Proving the ground-state spin of a seven-site cluster with seven bonds as a site energy varies

The seven sites have one orbital each, and the seven bonds are 1–2–3–4, 1–5, 3–5, 3–6 and 3–7. The Hamiltonian is H = −t Σ hᵢⱼ + Σ εᵢnᵢ + U Σ nᵢ↑nᵢ↓, where hᵢⱼ = Σσ (c†ᵢσ cⱼσ + h.c.) hops along a bond. Here t = 1 and U = 4, so energies are in units of t. The site energy εᵢ is −2 on site 1, and 0 elsewhere.

Let H(λ) be this Hamiltonian with the energy of sites 4, 6 and 7 raised by λ. E(S) is the finite model's lowest energy with seven electrons and total spin S. Which spin is lowest at each point of 1.5 ≤ λ ≤ 4?

Lower bounds are rounded down, intervals where the spin is proved are rounded inwards, and those that contain a crossing outwards. Percentages come from the printed intervals.

Values on a grid prove nothing in between, but each E is a minimum of functions linear in λ, and so is concave. It therefore lies above the chord through any two lower bounds, between their points, and below the straight line ⟨H(λ)⟩ of any one trial state, whose slope is that state's occupation of the shifted sites. The lower bounds below come from verified Cholesky factorizations (the numbers of multiplets are 784 for S = 1/2 and 392 for S = 3/2; 1.6 s in all), and the lines from the lowest state at each point, rounded upwards.

λ | E(1/2) ≥ | line above E(1/2) | E(3/2) ≥ | line above E(3/2) | other spins ≥
1.5 | −1.1909 | −5.3038 + 2.7421λ | −1.2522 | −5.4153 + 2.7755λ | −0.2270
2 | 0.1576 | −5.1423 + 2.6501λ | 0.1143 | −5.2625 + 2.6885λ | 1.1601
2.2 | 0.6837 | −5.0591 + 2.6104λ | 0.6482 | −5.1813 + 2.6499λ | 1.7021
2.28 | 0.8600 | −3.2467 + 1.8013λ | 0.8595 | −5.1455 + 2.6339λ | 1.9166
2.5 | 1.2513 | −3.1387 + 1.7561λ | 1.3950 | −3.4442 + 1.9358λ | 2.4990
4 | 3.6607 | −2.1936 + 1.4637λ | 4.0500 | −2.4304 + 1.6202λ | 6.1669

The lines above E(1/2) from λ = 2.5 and 4 meet at λ ≈ 3.2322, at a height of 2.5374. The nearest rival chord, under E(3/2), is at 2.6910 there and clears both ends too, so S = 1/2 on that whole interval. Between λ = 2.5 and 2.28, the chord under E(3/2) minus the line −3.1387 + 1.7561λ above E(1/2) goes from 0.14345 to −0.005708, which gives S = 1/2 from 2.5 down to 2.289. The points were chosen one at a time, each near the middle of a long stretch that was still open. Using every interval's chords and the lines from its two ends, they decide this much:

point added | proved | share of the range left open
1.5 and 4 | S = 3/2 on (1.5, 1.57); S = 1/2 on (3.41, 4) | 74%
2.5 | S = 3/2 on (1.5, 1.68); S = 1/2 on (2.34, 4) | 26%
2 | S = 3/2 on (1.5, 2.08); S = 1/2 on (2.33, 4) | 10%
2.2 | S = 3/2 on (1.5, 2.246); S = 1/2 on (2.305, 4) | 2.4%
2.28 | S = 3/2 on (1.5, 2.2802); S = 1/2 on (2.2813, 4) | 0.044%

The quartet and the doublet cross somewhere in 2.2802 ≤ λ ≤ 2.2813. At λ = 2.28 their lines' slopes are 2.6339 and 1.8013, so raising λ favours the doublet.